Sums of squares for the XZ chain in a field

Each site n ∈ ℤ has a spin ½, with Pauli matrices Xₙ, Yₙ, Zₙ, and

H = Σₙ [−XₙXₙ₊₁ − ZₙZₙ₊₁ − 1.5 Zₙ].

Bound the ground-state energy per site, e, by writing H as a constant plus squares.

Bounds are rounded outwards (lower ones down, upper ones up), but values after ≈ are rounded to the nearest. Gaps come from the printed numbers.

Term by term, e ≥ −3.5. Anticommuting terms do better: (−X₁X₂ − 1.5Z₁)² = 3.25, which leaves −Z₁Z₂, so e ≥ −√3.25 − 1 ≥ −2.803.

A square A†A has a nonnegative mean, and a Pauli string's lies in [−1, 1]. Write ≃ for equality once summed over translates.
A = 3 − 2Z₂ − Z₁Z₂ − X₂X₃ has A†A = 15 + 4Z₁ − 12Z₂ − 6Z₁Z₂ − 6X₂X₃ ≃ 15 − 8Z₁ − 6X₁X₂ − 6Z₁Z₂.
The summand of H is then ≃ (1/6) A†A − 5/2 − (1/6) Z₁, so e ≥ −5/2 − 1/6 = −8/3 ≈ −2.6667.

A better choice:
B = 12 − 3Z₃ − 2X₁X₂ − 9Z₂Z₃ − 3X₃X₄ has B†B = 247 + 54Z₂ − 72Z₃ − 48X₁X₂ − 216Z₂Z₃ − 72X₃X₄ + 12X₁X₂Z₃ + 12X₁X₂X₃X₄ ≃ 247 − 18Z₁ − 120X₁X₂ − 216Z₁Z₂ + 12X₁X₂Z₃ + 12X₁X₂X₃X₄.
C = 5 − 5Z₂ − X₁X₂ − X₂X₃ has C†C = 52 − 50Z₂ − 10X₁X₂ − 10X₂X₃ + 2X₁X₃ ≃ 52 − 50Z₁ − 20X₁X₂ + 2X₁X₃.
D = Z₃ − 5X₁X₂ − 5iY₁X₂ + X₂X₃ + X₃X₄ has D†D = 53 − 50Z₁ − 10X₁X₃ + 2X₂X₄ − 10X₁X₂Z₃ − 10X₁X₂X₃X₄ ≃ 53 − 50Z₁ − 8X₁X₃ − 10X₁X₂Z₃ − 10X₁X₂X₃X₄.
The summand of H is then ≃ (1/216) B†B + (1/45) C†C + (1/180) D†D − 2801/1080 − (1/36) Z₁, so e ≥ −2801/1080 − 1/36 = −2831/1080 ≈ −2.6213.

Matrix-product states of bond dimension χ give e ≤ −2.60026 (χ = 2) and −2.600372 (χ = 4 to 32). From its unrounded means, the best has ⟨B†B⟩ = 1.15, ⟨C†C⟩ = 0.087 and ⟨D†D⟩ = 2.26. With their weights these contribute 0.0053 + 0.0019 + 0.0126 = 0.0198 to its excess of about 0.0209 over −2831/1080, and the leftover strings the rest. The best product state found has −2.500000, which puts the correlation energy at about 0.100372. Gaps to −2.600372 below are fractions of that.

A semidefinite program finds the best squares built from all strings, of limited length, in a window of sites, with leftover terms of H bounded by their size:

most factors | most sites spanned | window | strings | e ≥ | gap | time
1 | 1 | 4 | 13 | −2.703 | 102% | 0.02 s
1 | 1 | 12 | 37 | −2.684 | 83% | 0.03 s
2 | 2 | 4 | 40 | −2.6048 | 4.4% | 0.02 s
2 | 2 | 10 | 112 | −2.600408 | 0.036% | 0.1 s
2 | 3 | 6 | 100 | −2.60064 | 0.27% | 0.1 s
3 | 3 | 4 | 112 | −2.6048 | 4.4% | 0.07 s
3 | 3 | 6 | 208 | −2.60064 | 0.27% | 0.6 s
2 | 3 | 10 | 184 | −2.600380 | 0.0080% | 0.6 s
3 | 3 | 8 | 304 | −2.600393 | 0.021% | 4 s
3 | 4 | 6 | 397 | −2.60064 | 0.27% | 3 s

So −2.600380 ≤ e ≤ −2.600372. The lower bound comes from the row (2, 3, 10), by a separate certificate that is not printed. The row (2, 3, 10) falls from −2.600380 to −2.600435 when the squares may not use Xₙ anywhere and −2.600428 without Yₙ. Dropping ZₙXₙ₊₁, XₙZₙ₊₁, YₙZₙ₊₁, ZₙYₙ₊₁, XₙXₙ₊₁ or Zₙ alone costs at most 0.000009. Other strings, which it uses no more than these, were not tested.

uncertified mean | best row's optimum | trial state
XₙXₙ₊₁ | 0.202 | 0.202
ZₙZₙ₊₁ | 0.959 | 0.959
Zₙ | 0.960 | 0.960
XₙXₙ₊₂ | 0.049 | 0.049
XₙXₙ₊₁Zₙ₊₂ | 0.191 | 0.191
XₙXₙ₊₁Xₙ₊₂Xₙ₊₃ | 0.046 | 0.046